¹⁴¹Sn in the f7/2–p3/2–p1/2–h9/2–f5/2 shell model with a Gaussian force

¹⁴¹Sn is modelled as nine neutrons outside an inert ¹³²Sn core, in the finite basis of the orbits 1f7/2, 2p3/2, 2p1/2, 0h9/2 and 1f5/2 at ε = 0, 0.9, 1.4, 1.6 and 2 MeV. They interact only through the force v exp(−r₁₂²/b²), for oscillator orbitals of length b, with v = −24 MeV in spin singlets and −6 MeV in triplets. Bound the ground-state energy E, the lowest of 982,293 levels.

Bounds are rounded outwards (lower ones down, upper ones up). Gaps come from the printed numbers.

Some diagonal elements of the interaction V, in MeV:
f7/2–f7/2, J = 0, 2, 4, 6: −1.11, −0.53, −0.30, −0.22
f7/2–p3/2, J = 2…5: −0.79, −0.25, −0.35, −0.15
f7/2–p1/2, J = 3, 4: −0.19, −0.46
p3/2–p3/2, J = 0, 2: −1.08, −0.43
p3/2–p1/2, J = 1, 2: −0.15, −0.71
p1/2–p1/2, J = 0: −0.62
Between J = 0 pairs in f7/2, p3/2, p1/2, h9/2, f5/2, V ≈ [−1.11, −0.45, −0.30, −0.29, −0.74; −0.45, −1.08, −0.65, −0.14, −0.37; −0.30, −0.65, −0.62, −0.12, −0.29; −0.29, −0.14, −0.12, −1.20, −0.33; −0.74, −0.37, −0.29, −0.33, −0.89].

Average over all determinants of (f7/2)⁸ (p3/2)¹. Pair counts times means of the unrounded V are 28·(−0.335) for f7/2–f7/2 and 8·(−0.327) for f7/2–p3/2. With Σε = 0.9, this centroid gives E ≤ −11.09.

H is the sum over 36 pairs of V + (ε₁ + ε₂)/8, whose lowest eigenvalues are at least −2.287 (J = 0), −1.755 (J = 2), −1.256 (J = 4) and −0.877 (J = 6). So E ≥ 36·(−2.287) ≥ −82.34. By Sasaki's bound one pair state holds at most (9 − 1)/2 = 4 pairs, so filling the multiplets gives E ≥ 4·(−2.287) + 20·(−1.755) + 12·(−1.256) ≥ −59.32.

Minimizing ⟨H⟩ over two-body density matrices that obey necessary conditions gives a lower bound. Coupled to good angular momentum, the matrix has 241 entries. D, Q and G require ⟨O†O⟩ ≥ 0 for O = aa, a†a† and a†a, and T1 and T2 require ⟨O†O + OO†⟩ ≥ 0 for a†a†a† and a†a†a, in blocks labelled by the rank of O. Where a row's optimum clearly violates a block not yet imposed, one is named.
conditions | blocks, largest size | E ≥ | gap | violated eigenvalue | time
D | 9, 11 | −82.33 | 5138% | G(1): −3.7 | 50 ms
DQ | 18, 11 | −82.31 | 5137% | G(1): −3.5 | 0.1 s
DG | 19, 20 | −13.65 | 88% | Q(4): −0.091 | 0.2 s
DQG | 28, 20 | −13.61 | 85% | T2(5/2): −0.16 | 0.3 s
+T1 | 40, 65 | −13.54 | 80% | T2(5/2): −0.081 | 3 s
+T2 | 53, 204 | −13.22 | 57% | – | 56 s
From above, Hartree–Fock (0.2 s) gives −11.25 and diagonalization (982,293 states, 180 s) gives −12.45. So −13.22 ≤ E ≤ −12.45 MeV, with the lower bound from the +T2 row, whose own certificate isn't printed. Gaps to that upper bound are shares of 1.36 MeV, the trial state's gain below the centroid.

In the trial state, the DQG certificate's squares make up its gap of 1.16 MeV (G 88%, D 8%, Q 4%). Of its 10 G blocks, these matter most. Listed, from unrounded values, are the lowest eigenvalue at the DQ optimum, the MeV lost if the block is dropped, its squares' value in the trial state, and the main transitions in its leading square.
block | eigenvalue | loss | value | transitions
(1) | −3.50 | 13 | 0.33 | 38% f5/2→f7/2, 13% h9/2→h9/2, 10% f7/2→f7/2
(3) | −3.50 | 2.5 | 0.24 | 18% p1/2→f7/2, 14% p3/2→f7/2, 12% h9/2→h9/2
(2) | −3.43 | 0.67 | 0.21 | 28% f5/2→f7/2, 14% h9/2→f7/2, 13% f5/2→p3/2
(5) | −3.27 | 0.23 | 0.11 | 27% f5/2→f5/2, 19% p3/2→f7/2, 18% f7/2→f7/2
(4) | −3.27 | 0.21 | 0.10 | 20% f5/2→f7/2, 17% f5/2→p3/2, 13% h9/2→p1/2
(6) | −2.50 | 0.019 | 0.02 | 38% h9/2→p3/2, 31% h9/2→f7/2, 22% f5/2→f7/2

The orbits' occupations (uncertified), and the number of pairs in the fullest J = 0 state, with I the total spin:
optimum | f7/2 | p3/2 | p1/2 | h9/2 | f5/2 | pairs | ⟨I²⟩
DQ | 3.50 | 2.00 | 0.96 | 0.78 | 1.76 | 36.00 | −686.1
DQG | 5.40 | 1.96 | 0.70 | 0.40 | 0.55 | 1.96 | 0.01
+T1 | 5.69 | 1.88 | 0.56 | 0.39 | 0.48 | 1.95 | 0.007
+T2 | 6.13 | 1.77 | 0.50 | 0.16 | 0.44 | 2.06 | 0.6
Hartree–Fock | 6.79 | 1.56 | 0.55 | 0.003 | 0.10 | 0.70 | 22.3
diagonalization | 6.67 | 1.59 | 0.31 | 0.09 | 0.35 | 1.29 | 3.8

With ⟨H⟩ ≤ −12.45 added, the last rung proves that the lowest state has, on average, 4.06 to 7.76 nucleons in f7/2, 0.21 to 3.49 in p3/2, 0.00 to 1.77 in p1/2, 0.00 to 1.60 in h9/2 and 0.00 to 1.78 in f5/2. So f7/2 holds at least 0.24 fewer than the 8 of simple filling.